Ground-state bootstrap of an anharmonic well in a magnetic field

A spinless particle of unit mass and charge moves in ℝ², with ħ = 1, in a uniform field B = 3 across the plane. H = ½(p − A)² + V, with A = ½B(−y, x) and
  V = 0.5(x² + y²) + 0.5(x² + y²)² + 0.5x²y² + 0.25(x² + y²)³ − 2(x³ − 3xy²).
Bound the ground energy E₀ on both sides.

Bounds, including those on V and trial energies, are rounded outwards (lower ones down, upper ones up). Widths, growth factors and percentages come from the printed numbers, and keep two significant digits.

Expanded,
  H = 0.5p_x² + 0.5p_y² − 1.5xp_y + 1.5yp_x + 0.25x⁶ + 0.75x⁴y² + 0.75x²y⁴ + 0.25y⁶ + 0.5x⁴ + 1.5x²y² + 0.5y⁴ − 2x³ + 6xy² + 1.625x² + 1.625y².
Means are averaged over the symmetry y → −y with complex conjugation. The equations of motion are
  i[H, x] = p_x + 1.5y
  i[H, y] = p_y − 1.5x
  i[H, p_x] = 1.5p_y − 1.5x⁵ − 3x³y² − 1.5xy⁴ − 2x³ − 3xy² + 6x² − 6y² − 3.25x
  i[H, p_y] = −1.5p_x − 1.5x⁴y − 3x²y³ − 1.5y⁵ − 3x²y − 2y³ − 12xy − 3.25y
and stationarity gives
  O = y: ⟨p_y⟩ − 1.5⟨x⟩ = 0
  O = p_x: 1.5⟨p_y⟩ − 1.5⟨x⁵⟩ − 3⟨x³y²⟩ − 1.5⟨xy⁴⟩ − 2⟨x³⟩ − 3⟨xy²⟩ + 6⟨x²⟩ − 6⟨y²⟩ − 3.25⟨x⟩ = 0
  O = xy: ⟨xp_y⟩ + ⟨yp_x⟩ − 1.5⟨x²⟩ + 1.5⟨y²⟩ = 0
  O = xp_x: ⟨p_x²⟩ + 1.5⟨xp_y⟩ + 1.5⟨yp_x⟩ − 1.5⟨x⁶⟩ − 3⟨x⁴y²⟩ − 1.5⟨x²y⁴⟩ − 2⟨x⁴⟩ − 3⟨x²y²⟩ + 6⟨x³⟩ − 6⟨xy²⟩ − 3.25⟨x²⟩ = 0
  O = yp_y: ⟨p_y²⟩ − 1.5⟨xp_y⟩ − 1.5⟨yp_x⟩ − 1.5⟨x⁴y²⟩ − 3⟨x²y⁴⟩ − 1.5⟨y⁶⟩ − 3⟨x²y²⟩ − 2⟨y⁴⟩ − 12⟨xy²⟩ − 3.25⟨y²⟩ = 0
No operator lowers the ground energy, so ⟨O†[H, O]⟩ ≥ 0:
  O = x − iy: −⟨xp_y⟩ + ⟨yp_x⟩ + 1.5⟨x²⟩ + 1.5⟨y²⟩ + 1 ≥ 0
  O = p_x + ip_y: −1.5⟨p_x²⟩ − 1.5⟨p_y²⟩ + 1.5⟨x⁵p_y⟩ − 1.5⟨x⁴yp_x⟩ + 3⟨x³y²p_y⟩ − 3⟨x²y³p_x⟩ + 1.5⟨xy⁴p_y⟩ − 1.5⟨y⁵p_x⟩ + 2⟨x³p_y⟩ − 3⟨x²yp_x⟩ + 3⟨xy²p_y⟩ − 2⟨y³p_x⟩ − 6⟨x²p_y⟩ − 12⟨xyp_x⟩ + 6⟨y²p_y⟩ + 3.25⟨xp_y⟩ − 3.25⟨yp_x⟩ + 4.5⟨x⁴⟩ + 9⟨x²y²⟩ + 4.5⟨y⁴⟩ + 4.5⟨x²⟩ + 4.5⟨y²⟩ + 3.25 ≥ 0
  O = p_x − ip_y: 1.5⟨p_x²⟩ + 1.5⟨p_y²⟩ − 1.5⟨x⁵p_y⟩ + 1.5⟨x⁴yp_x⟩ − 3⟨x³y²p_y⟩ + 3⟨x²y³p_x⟩ − 1.5⟨xy⁴p_y⟩ + 1.5⟨y⁵p_x⟩ − 2⟨x³p_y⟩ + 3⟨x²yp_x⟩ − 3⟨xy²p_y⟩ + 2⟨y³p_x⟩ + 6⟨x²p_y⟩ + 12⟨xyp_x⟩ − 6⟨y²p_y⟩ − 3.25⟨xp_y⟩ + 3.25⟨yp_x⟩ + 4.5⟨x⁴⟩ + 9⟨x²y²⟩ + 4.5⟨y⁴⟩ + 4.5⟨x²⟩ + 4.5⟨y²⟩ + 3.25 ≥ 0
  O = p_x − ix: −⟨p_x²⟩ + 1.5⟨xp_y⟩ − 1.5⟨yp_x⟩ − 1.5⟨x⁶⟩ − 3⟨x⁴y²⟩ − 1.5⟨x²y⁴⟩ + 1.75⟨x⁴⟩ + 1.5⟨x²y²⟩ + 0.75⟨y⁴⟩ + 6⟨x³⟩ − 6⟨xy²⟩ − 0.25⟨x²⟩ + 1.5⟨y²⟩ − 6⟨x⟩ + 2.125 ≥ 0
  O = p_y − iy: −⟨p_y²⟩ + 1.5⟨xp_y⟩ − 1.5⟨yp_x⟩ − 1.5⟨x⁴y²⟩ − 3⟨x²y⁴⟩ − 1.5⟨y⁶⟩ + 0.75⟨x⁴⟩ + 1.5⟨x²y²⟩ + 1.75⟨y⁴⟩ − 12⟨xy²⟩ + 1.5⟨x²⟩ − 0.25⟨y²⟩ + 6⟨x⟩ + 2.125 ≥ 0
Products of x and p are Weyl-ordered.

The lowest Landau level and V ≥ −0.956, which a sum of squares proves, give E₀ ≥ 0.544.

By themselves, squares O†O with O above weight 3 add nothing, since their leading terms can't cancel. They count in the rows that impose both ⟨O†O⟩ ≥ 0 and ⟨O†[H, O]⟩ ≥ 0. The weights are 1 for x and y and 3 for each momentum. The table has the least and greatest ⟨H⟩ that the constraints allow, for all O up to a weight, from exactly checked semidefinite duals. The width between them is relative to E₀ − min V ≈ 2.97.

constraints | free moments | lower | upper | width | seconds
squares only | 27 | 1.62 | none | — | 0.03
both, weight 3 | 27 | 1.62 | 2.73 | 0.37 | 0.05
both, weight 4 | 48 | 1.998 | 2.20 | 0.068 | 0.2
both, weight 5 | 76 | 2.0100 | 2.084 | 0.025 | 0.9
both, weight 6 | 106 | 2.013643 | 2.0153 | 5.6×10⁻⁴ | 4
both, weight 7 | 148 | 2.01368206 | 2.0136853 | 1.1×10⁻⁶ | 16

A trial state with 46 oscillator states a mode gives E₀ ≤ 2.01368224. With constraints left out at weight 6, each bound's distance from the opposite end of the best interval, [2.01368206, 2.01368224], grows by the factor in brackets:

restriction | lower | upper
momenta appear in no product | 1.982 (×810) | 2.55 (×330)
no product of two momenta | 2.01347 (×5.4) | 2.0236 (×6.1)
no O above weight 3 mixes variables | 2.002 (×300) | 2.21 (×120)
⟨O†[H, O]⟩ ≥ 0 only to weight 5, stationarity kept | 2.01356 (×3.1) | 2.0198 (×3.8)
⟨O†O⟩ only to weight 5 | 2.01270 (×25) | 2.037 (×14)

With ⟨H⟩ at most the trial state's energy, the constraints bound other means, beside uncertified values.

mean of | certified at weight 6 | an optimum with squares only
L = xp_y − yp_x | [0.12059, 0.12131] | 1.05
x² + y² | [0.50035, 0.50085] | 1.10
x | [0.01562, 0.01624] | 0.029
x² − y² | [0.00984, 0.01037] | 0.027
(x² + y²)² | [0.49376, 0.49451] | 1.34

The trial states (x + iy)ᵐ exp(−(x² + y²)/4v) have energies
  m = 0: 0.25/v + 3.25v + 4.5v² + 12v³ ≤ 2.176 at v = 0.2
  m = 1: 0.5/v − 1.5 + 6.5v + 13.5v² + 48v³ ≤ 3.166 at v = 0.18
At B = 0, weight 6 and a trial state put the ground energy in [1.499720, 1.499748], so the diamagnetic shift is in [0.5139340, 0.5139623]. Keeping the zero-field state adds B²⟨x² + y²⟩/8 ≈ 0.649, which is 26% above the shift's upper bound. In other fields, at weight 6:

B | E₀ | ⟨xp_y − yp_x⟩
1.5 | [1.6367, 1.6383] | [0.0581, 0.0598]
4.5 | [2.5545, 2.5582] | [0.188, 0.202]
6 | [3.188, 3.200] | [0.276, 0.343]